Klein–Gordon levels of a spinless particle in a Woods–Saxon well, from both sides

In the continuum in two dimensions (ħ = c = 1, unit mass), (E − V)²ψ = (1 − ∇²)ψ with V = −0.8/(1 + e^(r − 3)). Bound the lowest positive E for m = 0, |m| = 1 and |m| = 2. Errors are relative to the binding energy 1 − E.

Bounds are rounded outwards (lower ones down, upper ones up). Errors come from the printed numbers.

In each sector, and for any φ(r), completing a square gives 1 − ∇² ≥ M = 1 + φ′ + (2|m| + 1)φ/r − φ². A solution needs (E − V)² ≥ M somewhere, and V ≤ 0, so E ≥ inf L with L = V + √M. From above, a trial energy E < 1 is at or above the level once ⟨(E − V)²⟩ ≥ 1 + ⟨p²⟩ in some state, so any reduced radial function u gives E ≤ ⟨V⟩ + √(1 + ⟨p²⟩ − ⟨V²⟩ + ⟨V⟩²). From a simple start, and with coefficients from convex optimization, each step adds the term that does best and can be rounded and proved in interval arithmetic, with near ties going to the shorter formula. A few of the others, picked by rank, are compared with it, using unrounded and uncertified optima. The tables give L at a few radii, the lower bound's error, and the time to round and prove it. Errors are measured from the middle of a validated node count's interval.

Take m = 0.
1. With φ = 0.4, M = 0.4/r + 0.84 and L ≥ 0.394, tightest at r ≈ 1.3.
2. Adding r/(25 + r²) removes 87% of the error. That gain would be 85% as large with r e^(−0.2r) and 33% with 1/(0.5 + r). The constant drops out. With φ = 7.6r/(25 + r²), M = 1 + 15.2/(25 + r²) − 72.96r²/(25 + r²)² and L ≥ 0.499, tightest at r ≈ 1.9.
3. Adding r/√(25 + r²) removes 41% of the error. That gain would be 78% as large with r/(4 + r²) and under 1% with e^(−5r). With φ = 4.6r/(25 + r²) + 0.598r/√(25 + r²), M = 1 + 1.196/√(25 + r²) + 9.2/(25 + r²) − 0.357604r²/(25 + r²) − 6.0996r²/(25 + r²)^(3/2) − 30.36r²/(25 + r²)² and L ≥ 0.5053, tightest at r ≈ 0, 1.9 and 8.6.
A node count gives 0.5144523 < E < 0.5144524.
step | L(0.2) | L(0.72) | L(1.5) | L(2.5) | L(4) | error | time
1 | 0.931 | 0.456 | 0.398 | 0.502 | 0.754 | 25% | 30 ms
2 | 0.512 | 0.514 | 0.502 | 0.512 | 0.607 | 3.2% | 50 ms
3 | 0.5115 | 0.5157 | 0.5073 | 0.5141 | 0.5665 | 1.9% | 0.1 s
u = √r e^(−0.51r) has ⟨p²⟩ = 0.2601, ⟨V⟩ ≈ −0.5625 and ⟨V²⟩ ≈ 0.3534, so the root is about 1.1059 and E ≤ 0.544 (6.1%). u = √r e^(−1.24√(r² + 16)) has ⟨p²⟩ ≈ 0.2594585, ⟨V⟩ ≈ −0.5991092 and ⟨V²⟩ ≈ 0.3782810, so the root is about 1.1136020 and E ≤ 0.514493 (0.0084%). The Schrödinger level, near 0.5304 with its rest mass, is too high by about 3.3%.

Take |m| = 1.
1. With φ = 0.7, M = 2.1/r + 0.51 and L ≥ 0.658, tightest at r ≈ 2.2.
2. Adding r/(25 + r²) removes 81% of the error. That gain would be 85% as large with r e^(−0.2r). The constant drops out. With φ = 9r/(25 + r²), M = 1 + 36/(25 + r²) − 99r²/(25 + r²)² and L ≥ 0.733, tightest at r ≈ 2.7.
3. Adding r/(4 + r²) removes 55% of the error. That gain would be 94% as large with r/√(4 + r²). With φ = 9.6r/(25 + r²) − 0.27r/(4 + r²), M = 1 − 1.08/(4 + r²) + 38.4/(25 + r²) + 0.4671r²/(4 + r²)² + 5.184r²/((25 + r²)(4 + r²)) − 111.36r²/(25 + r²)² and L ≥ 0.7425, tightest at r ≈ 0, 2.6 and 6.5.
A node count gives 0.750319 < E < 0.750320.
step | L(0.7) | L(1.5) | L(2.4) | L(3.6) | L(6) | error | time
1 | 1.146 | 0.728 | 0.660 | 0.762 | 0.889 | 37% | 20 ms
2 | 0.802 | 0.768 | 0.736 | 0.745 | 0.757 | 6.9% | 40 ms
3 | 0.7614 | 0.7582 | 0.7434 | 0.7518 | 0.7444 | 3.1% | 90 ms
u = r^(3/2) e^(−0.68r) has ⟨p²⟩ = 0.4624, ⟨V⟩ ≈ −0.42398 and ⟨V²⟩ ≈ 0.22357, so the root is about 1.19105 and E ≤ 0.768 (7.1%). u = r^(3/2) e^(−1.28√(r² + 16)) has ⟨p²⟩ ≈ 0.493767, ⟨V⟩ ≈ −0.459364 and ⟨V²⟩ ≈ 0.240591, so the root is about 1.210038 and E ≤ 0.75068 (0.14%).

Take |m| = 2.
1. With φ = 0.54, M = 2.7/r + 0.7084 and L ≥ 0.837, tightest at r ≈ 2.3 and ∞.
2. Adding r e^(−0.2r) removes 78% of the error. That gain would be 99% as large with r/(25 + r²). The constant drops out. With φ = 0.45r e^(−0.2r), M = 1 + 2.7e^(−0.2r) − 0.09r e^(−0.2r) − 0.2025r²e^(−0.4r) and L ≥ 0.9269, tightest at r ≈ 2.5 and 8.5.
3. Adding r/√(100 + r²) removes 31% of the error. That gain would be 98% as large with r/(2 + r). With φ = 0.53r e^(−0.2r) − 0.29r/√(100 + r²), M = 1 + 3.18e^(−0.2r) − 0.106r e^(−0.2r) − 1.74/√(100 + r²) − 0.2809r²e^(−0.4r) + 0.3074r²e^(−0.2r)/√(100 + r²) − 0.0841r²/(100 + r²) + 0.29r²/(100 + r²)^(3/2) and L ≥ 0.9346, tightest at r ≈ 2.8 and 7.5.
A node count gives 0.95156 < E < 0.95157.
step | L(1) | L(2.2) | L(3.4) | L(5) | L(9) | error | time
1 | 1.142 | 0.839 | 0.905 | 1.022 | 1.002 | 237% | 30 ms
2 | 1.0277 | 0.9329 | 0.9486 | 0.9736 | 0.9277 | 51% | 50 ms
3 | 1.0786 | 0.9497 | 0.9418 | 0.9582 | 0.9440 | 35% | 0.1 s
u = r^(5/2) e^(−0.75r) has ⟨p²⟩ = 9/16 = 0.5625, ⟨V⟩ ≈ −0.27759 and ⟨V²⟩ ≈ 0.11604, so the root is about 1.23431 and E ≤ 0.9568 (11%). u = r^(5/2) e^(−0.907√(r² + 4)) has ⟨p²⟩ ≈ 0.60193, ⟨V⟩ ≈ −0.29913 and ⟨V²⟩ ≈ 0.12437, so the root is about 1.25181 and E ≤ 0.9527 (2.3%).

Without the node counts, the best bounds above put the steps from one of these levels to the next between 0.228 and 0.246, and between 0.183 and 0.211.